How low can the lattice energy of rigid-ion BaBrI be, over all crystal structures?

Ions are modelled as classical hard spheres with central point charges: Ba²⁺ of radius 1.4 Å, Br⁻ of radius 1.95 Å and I⁻ of radius 2.2 Å. Two ions that don't overlap have the energy Z_i Z_j/r, with r in Å, so the unit is e²/(4πε₀ Å), about 14.4 eV. The radii only define a model, which needn't reproduce a real compound. Bound E₀, the infimum of the Ewald energy per formula unit over all periodic arrangements with the composition BaBrI, at any density and with any cell.

Bounds are rounded outwards (lower ones down, upper ones up), and the separate crystals' energies up. Gaps come from the printed bounds, as does the final percentage saved, which is rounded up.

Onsager spreads each charge over its ion's surface. By Newton's theorem no pair energy changes, and the total with the self-energies Z²/(2R) is a nonnegative field energy. So E₀ ≥ −(4/1.4 + 1/1.95 + 1/2.2)/2 ≈ −(2.8571 + 0.5128 + 0.4545)/2 ≥ −1.913. Shells of like sign may overlap, since that only lowers their repulsion. So the cations' shells can grow by δ if the anions' shrink by δ. The best δ solves 4/(1.4 + δ)² = 1/(1.95 − δ)² + 1/(2.2 − δ)², and δ = 0.63 gives E₀ ≥ −(4/2.03 + 1/1.32 + 1/1.57)/2 ≈ −(1.9704 + 0.7576 + 0.6369)/2 ≥ −1.683.

The contact distances are Ba–Ba 2.8, Ba–Br 3.35, Ba–I 3.6, Br–Br 3.9, Br–I 4.15, I–I 4.4, and the radius ratios are 0.72 and 0.64. Each structure type (or its antitype) below has its free parameters tuned within a range and is shrunk until ions touch. Only the nearest shells are listed.
type | Br around Ba | I around Ba | touching, to 0.5% | volume (Å³) | E, at most
PbFCl (c/a = 1.56) | 4 at 3.35, 8 at 6.46 | 1 at 3.61, 4 at 4.08 | Ba–Br, Ba–I, Br–Br, Br–I | 131 | −1.4039
half-Heusler | 4 at 3.60, 12 at 6.89 | 4 at 3.60, 12 at 6.89 | Ba–I, Br–I | 144 | −1.3996
The first is P4/nmm (origin choice 1) with a = 5.519 and c/a = 1.56, Ba at (0, 1/2, 0.221), Br at (0, 0, 0), I at (0, 1/2, 0.64). Separate crystals, (1/2) BaBr₂ (fluorite type, −1.49186 each) + (1/2) BaI₂ (rutile type, −1.33615 each), give −1.4140, which is lower.
The PbFCl type lies 0.2791 above the better smearing bound. No shells overlap in it, so all of that is field energy.

More generally, replace each pair energy by a smooth h_ij(r) that is no larger beyond contact. If the matrix of Fourier transforms ĥ_ij(k) is positive semidefinite, the sum of h over all pairs and self-pairs is a sum of squares over k, so E₀ ≥ −[h_BaBa(0) + h_BrBr(0) + h_II(0)]/2. A semidefinite program takes h_ij as a Gaussian-smoothed pair energy plus a polynomial in r² times a Gaussian, and interval arithmetic verifies it. Its dual is the relaxed optimum, a set of neighbour shells (uncertified, and counted only above 0.02 neighbours) that no crystal need have. Gaps are relative to the best lattice energy found.
method | Br touching Ba | I touching Ba | h_BaBa(0), h_BrBr(0), h_II(0) | lower bound | gap | seconds (per Gaussian width)
ionic radii | – | – | 2.857, 0.513, 0.455 | −1.913 | 35% | –
shifted radii | – | – | 1.970, 0.758, 0.637 | −1.683 | 19% | –
degree 3 | 5.46 | 4.81 | 1.704, 0.738, 0.616 | −1.529 | 8.1% | 0.3
degree 7 | 4.88 | 4.33 | 1.5716, 0.7634, 0.6367 | −1.4859 | 5.1% | 0.6
degree 15 | 4.79 | 4.28 | 1.56571, 0.76157, 0.63673 | −1.4821 | 4.8% | 1.1
degree 23 | 4.79 | 4.28 | 1.5651, 0.7617, 0.6369 | −1.4819 | 4.8% | 1.8
So −1.4819 ≤ E₀ ≤ −1.4140.

nearest shells | relaxed optimum | PbFCl type
Ba around Ba | 13.2 at 5.43, 20.6 at 8.75 | 4 at 5.45, 4 at 5.52
Br around Ba | 4.79 at 3.35, 5.94 at 5.73 | 4 at 3.35, 8 at 6.46
I around Ba | 4.28 at 3.60, 4.62 at 6.03 | 1 at 3.61, 4 at 4.08
Br around Br | 4.7 at 3.90, 11.1 at 6.15 | 4 at 3.90, 4 at 5.52
I around Br | 7.06 at 4.15, 6.37 at 6.43 | 4 at 4.15, 4 at 6.16
I around I | 2.2 at 4.40, 10.5 at 6.70 | 4 at 4.59, 4 at 5.52
Without the hard cores between like charges, the bound falls to −1.5067, and the optimum has Br–Br pairs at 3.50, Br–I pairs at 3.85 and I–I pairs at 4.21.

So forming BaBrI from the separate crystals above can save at most 4.9% of their lattice energy.